The best order of 5 unequal ions in a linear harmonic trap

5 classical particles move on the x axis: 2 of kind A (charge q = 1, trap energy 0.5x²), 2 of kind B (charge q = 3, trap energy 1.5x²) and 1 of kind C (charge q = 9, trap energy 4.5x²). A pair at distance r adds qq′/r. Find the order in the ground state, and enclose its energy E₀.

Bounds, including the cost of other orders, are rounded outwards (lower ones down, upper ones up), and the closest rival's energy down and its slack up. Percentages come from the printed bounds.

Clusters first. Write each trap energy as kx²/2. The k total 17, so Lagrange's identity bounds the trap energy below by Σ_pairs kk′r²/34, and each pair can be minimized alone.
pair | number | energy | best r | minimum
AA | 1 | (1/34)r² + 1/r | 2.571 | 0.5834
AB | 4 | (3/34)r² + 3/r | 2.571 | 1.7501
AC | 2 | (9/34)r² + 9/r | 2.571 | 5.2503
BB | 1 | (9/34)r² + 9/r | 2.571 | 5.2503
BC | 2 | (27/34)r² + 27/r | 2.571 | 15.7509
So E₀ ≥ 54.83. The sum of a triple's three such pair energies has the minimum (certified as below) ABA 4.377 (×2), ACA 11.434 (×1), ABB 9.478 (×2), ACB 23.712 (×4), BCB 39.397 (×1). Each pair lies in 3 triples, and dividing the total by 3 gives E₀ ≥ 57.79. The 5 clusters of 4, divided by 3, give 60.93.

In a fixed order each pair energy is convex in x′ − x, so it lies above its tangent at trial positions, a constant force qq′/r². The particles then decouple. With G the net force on one from the others, minimizing kx²/2 − Gx gives E ≥ E_trial − Σ (kx − G)²/(2k) for that whole order. Take ABCBA at −3.1, −1.9, 0, 1.9, 3.1. For each later particle, a row gives the distance, the pair energy and the force on that particle.
A₁ | 1.2, 2.5, 2.083 | 3.1, 2.903, 0.937 | 5, 0.6, 0.12 | 6.2, 0.161, 0.026
B₂ | 1.9, 14.211, 7.479 | 3.8, 2.368, 0.623 | 5, 0.6, 0.12
C₃ | 1.9, 14.211, 7.479 | 3.1, 2.903, 0.937
B₄ | 1.2, 2.5, 2.083
particle | G | kx | slack
A₁ | −3.166 | −3.1 | 0.0022
B₂ | −6.139 | −5.7 | 0.032
C₃ | 0 | 0 | 0
B₄ | 6.139 | 5.7 | 0.032
A₅ | 3.166 | 3.1 | 0.0022
The rows' pair energies sum to 6.164 + 17.179 + 17.114 + 2.5, and the trap adds 20.440. The minimum for ABCBA is therefore in [63.328, 63.398].

trial for ABCBA | lower | upper | gap/E₀
equal spacing 1.6 from −3.2, matched to the equilibrium | 53 | 66 | 21%
equilibrium rounded to 0.1 | 63.328 | 63.398 | 0.11%
equilibrium rounded to 0.01 | 63.377778 | 63.377862 | 0.00013%
equilibrium rounded to 0.001 | 63.3778329 | 63.3778391 | 9.8×10⁻⁶%
Measured from the final upper bound, the cluster bounds leave 13%, 8.8% and 3.9%.

The closest rival, ABCAB, taken at −3.1, −1.9, 0, 1.5, 2.5, has the unbalanced forces −0.063, −0.42, 0.096, −0.193, 0.381, so it can't go below its energy less its slack, 63.814 − 0.075 = 63.739. Certifying all 16 orders (up to reflection) at their equilibria, in interval arithmetic, took 0.03 s.
rank | order | spacings | E, at least
1 | ABCBA | 1.20, 1.94, 1.94, 1.20 | 63.3778373
2 | ABCAB | 1.20, 1.93, 1.50, 1.03 | 63.799
3 | AABCB | 0.79, 1.01, 1.86, 2.05 | 63.886
4 | ABACB | 1.17, 0.96, 1.45, 2.05 | 64.038
5 | AACBB | 0.84, 1.64, 1.84, 1.37 | 64.040
6 | BACAB | 1.03, 1.50, 1.50, 1.03 | 64.222
7 | ABBCA | 1.16, 1.28, 1.81, 1.89 | 64.45
8 | BAACB | 0.96, 0.62, 1.41, 2.05 | 64.65
9 | ACBAB | 1.89, 1.80, 0.91, 0.96 | 65.03
10 | ACABB | 1.88, 1.40, 0.90, 1.33 | 65.04
11 | AABBC | 0.77, 0.98, 1.22, 1.80 | 65.94
12 | ABBAC | 1.15, 1.24, 0.88, 1.40 | 66.18
13 | ABABC | 1.14, 0.89, 0.87, 1.78 | 66.26
14 | BABAC | 0.94, 0.88, 0.87, 1.39 | 66.80
15 | BAABC | 0.92, 0.58, 0.84, 1.77 | 66.97
16 | BBAAC | 1.30, 0.83, 0.57, 1.35 | 67.01
The first equilibrium's energy is at most 63.3778374. So 63.3778373 ≤ E₀ ≤ 63.3778374, and the ground state is ABCBA. Any inequivalent order costs at least 0.42 more, about 0.66% of E₀.